Concavity between exact solutions for a linear rotor in an axial field

(a) A linear rotor has H = L² + V with V = −(3/4) cos θ − (1/16) cos²θ, in units of its rotational constant. E₀ is its lowest energy. Enclose E₀ using nearby potentials whose lowest states are known in closed form.
(b) As in (a), with V = −(3/2) cos θ − (1/4) cos²θ.
(c) As in (a), with V = −6 cos θ − 4 cos²θ.

Bounds, including those on roots, are rounded outwards (lower ones down, upper ones up). Gaps and percentages come from the rounded numbers as printed.

(a) The ground state has no node, so work among functions of θ alone. Here ∇²ψ = ψ″ + ψ′ cot θ, with weight sin θ. With c = cos θ ∈ [−1, 1], V = −c²/16 − 3c/4.

Let λ be the coefficient of c in V, here −3/4. The lowest level E(λ) is a minimum of linear functions, so it is concave. With φ = e^(c/4),
  Hφ = [(λ + 1/2)c − 1/16]φ
  H(cφ) = [(λ + 1)c² + 31c/16 − 1/2]φ
  H(c²φ) = [(λ + 3/2)c³ + 95c²/16 − c − 2]φ
At λ = −N/2 − 1/2, H keeps polynomials of degree N in c, times φ. The N + 1 eigenfunctions so found have at most N nodes in 0 < θ < π, so they are the lowest.

N = 0, λ = −1/2: E = −1/16.

N = 1, λ = −1: the matrix [[−1/16, −1/2], [−1/2, 31/16]] has the characteristic polynomial E² − 15E/8 − 95/256, with lowest root 15/16 − √5/2, between −0.1806 and −0.1805.

N = 2, λ = −3/2: the matrix [[−1/16, −1/2, −2], [−1, 31/16, −1], [0, −1/2, 95/16]] has the characteristic polynomial E³ − 125E²/16 + 2563E/256 + 19073/4096, with lowest root between −0.3596 and −0.3595.

The chord from N = 0 to 1 lies under the curve, so E₀ ≥ (1/2)(−0.0625) + (1/2)(−0.1806) ≥ −0.1216. The chord from N = 2 to 1, continued, lies over it: E₀ ≤ (3/2)(−0.1805) − (1/2)(−0.3596) ≤ −0.0909.

A trial state does better. Take ψ = 1 + 3c/8 + c²/16, so that ψ′ = (−c/8 − 3/8) sin θ. Averaging over the normalized measure, ⟨cⁿ⁺²⟩/⟨cⁿ⟩ = (n + 1)/(n + 3) and odd moments vanish, so ⟨c²⟩ = 1/3, ⟨c⁴⟩ = 1/5 and ⟨c⁶⟩ = 1/7. Then
  norm = ⟨c⁴/256 + 3c³/64 + 17c²/64 + 3c/4 + 1⟩ = 1/1280 + 17/192 + 1 = 4183/3840
  kinetic = ⟨−c⁴/64 − 3c³/32 − c²/8 + 3c/32 + 9/64⟩ = −1/320 − 1/24 + 9/64 = 23/240
  potential = ⟨−c⁶/4096 − 3c⁵/512 − 53c⁴/1024 − 63c³/256 − 5c²/8 − 3c/4⟩ = −1/28672 − 53/5120 − 5/24 = −94067/430080
and E₀ ≤ (23/240 − 94067/430080)/(4183/3840) < −0.112809.

So −0.121600 ≤ E₀ ≤ −0.112809, a gap of 1.3% of the zero-point energy (0.700). Numerically (uncertified) E₀ ≈ −0.1128341. On the same scale the lower bound misses it by 1.3%, and the upper bounds −0.090900 and −0.112809 by 3.1% and 0.0036%.

(b) With c = cos θ ∈ [−1, 1], V = −c²/4 − 3c/2.

Let λ be the coefficient of c in V, here −3/2. With φ = e^(c/2),
  Hφ = [(λ + 1)c − 1/4]φ
  H(cφ) = [(λ + 2)c² + 7c/4 − 1]φ
  H(c²φ) = [(λ + 3)c³ + 23c²/4 − 2c − 2]φ
At λ = −N − 1, H keeps polynomials of degree N in c, times φ.

N = 0, λ = −1: E = −1/4.

N = 1, λ = −2: the matrix [[−1/4, −1], [−1, 7/4]] has the characteristic polynomial E² − 3E/2 − 23/16, with lowest root 3/4 − √2, between −0.6643 and −0.6642.

N = 2, λ = −3: the matrix [[−1/4, −1, −2], [−2, 7/4, −2], [0, −1, 23/4]] has the characteristic polynomial E³ − 29E²/4 + 67E/16 + 1121/64, with lowest root between −1.2124 and −1.2123.

The chord from N = 0 to 1 lies under the curve, so E₀ ≥ (1/2)(−0.25) + (1/2)(−0.6643) ≥ −0.4572. The chord from N = 2 to 1, continued, lies over it: E₀ ≤ (3/2)(−0.6642) − (1/2)(−1.2124) ≤ −0.3901.

A trial state does better. Take ψ = 1 + 3c/4 + c²/4, so that ψ′ = (−c/2 − 3/4) sin θ. Averaging over the normalized measure, ⟨cⁿ⁺²⟩/⟨cⁿ⟩ = (n + 1)/(n + 3) and odd moments vanish, so ⟨c²⟩ = 1/3, ⟨c⁴⟩ = 1/5 and ⟨c⁶⟩ = 1/7. Then
  norm = ⟨c⁴/16 + 3c³/8 + 17c²/16 + 3c/2 + 1⟩ = 1/80 + 17/48 + 1 = 41/30
  kinetic = ⟨−c⁴/4 − 3c³/4 − 5c²/16 + 3c/4 + 9/16⟩ = −1/20 − 5/48 + 9/16 = 49/120
  potential = ⟨−c⁶/64 − 3c⁵/16 − 53c⁴/64 − 63c³/32 − 5c²/2 − 3c/2⟩ = −1/448 − 53/320 − 5/6 = −841/840
and E₀ ≤ (49/120 − 841/840)/(41/30) = −249/574 < −0.43379.

So −0.45720 ≤ E₀ ≤ −0.43379, a gap of 1.8% of the zero-point energy (1.32). Numerically (uncertified) E₀ ≈ −0.434506. On the same scale the lower bound misses it by 1.7%, and the upper bounds −0.39010 and −0.43379 by 3.4% and 0.054%.

(c) With c = cos θ ∈ [−1, 1], V = −4c² − 6c.

Let λ be the coefficient of c in V, here −6. With φ = e^(2c),
  Hφ = [(λ + 4)c − 4]φ
  H(cφ) = [(λ + 8)c² − 2c − 4]φ
  H(c²φ) = [(λ + 12)c³ + 2c² − 8c − 2]φ
At λ = −4N − 4, H keeps polynomials of degree N in c, times φ.

N = 0, λ = −4: E = −4.

N = 1, λ = −8: the matrix [[−4, −4], [−4, −2]] has the characteristic polynomial E² + 6E − 8, with lowest root −3 − √17, between −7.1232 and −7.1231.

N = 2, λ = −12: the matrix [[−4, −4, −2], [−8, −2, −8], [0, −4, 2]] has the characteristic polynomial E³ + 4E² − 68E − 16, with lowest root between −10.3941 and −10.394.

The chord from N = 0 to 1 lies under the curve, so E₀ ≥ (1/2)(−4) + (1/2)(−7.1232) ≥ −5.5616. The chord from N = 2 to 1, continued, lies over it: E₀ ≤ (3/2)(−7.1231) − (1/2)(−10.3941) ≤ −5.4876.

A rough trial state does no better. Take ψ = 1 + 4c + 4c², so that ψ′ = (−8c − 4) sin θ. Averaging over the normalized measure, ⟨cⁿ⁺²⟩/⟨cⁿ⟩ = (n + 1)/(n + 3) and odd moments vanish, so ⟨c²⟩ = 1/3, ⟨c⁴⟩ = 1/5 and ⟨c⁶⟩ = 1/7. Then
  norm = ⟨16c⁴ + 32c³ + 24c² + 8c + 1⟩ = 16/5 + 8 + 1 = 61/5
  kinetic = ⟨−64c⁴ − 64c³ + 48c² + 64c + 16⟩ = −64/5 + 16 + 16 = 96/5
  potential = ⟨−64c⁶ − 224c⁵ − 288c⁴ − 176c³ − 52c² − 6c⟩ = −64/7 − 288/5 − 52/3 = −8828/105
and E₀ ≤ (96/5 − 8828/105)/(61/5) = −6812/1281 < −5.3177.

So −5.5616 ≤ E₀ ≤ −5.4876, a gap of 1.7% of the zero-point energy (4.46). Numerically (uncertified) E₀ ≈ −5.53612. On the same scale the lower bound misses it by 0.57%, and the upper bounds −5.4876 and −5.3177 by 1.1% and 4.9%.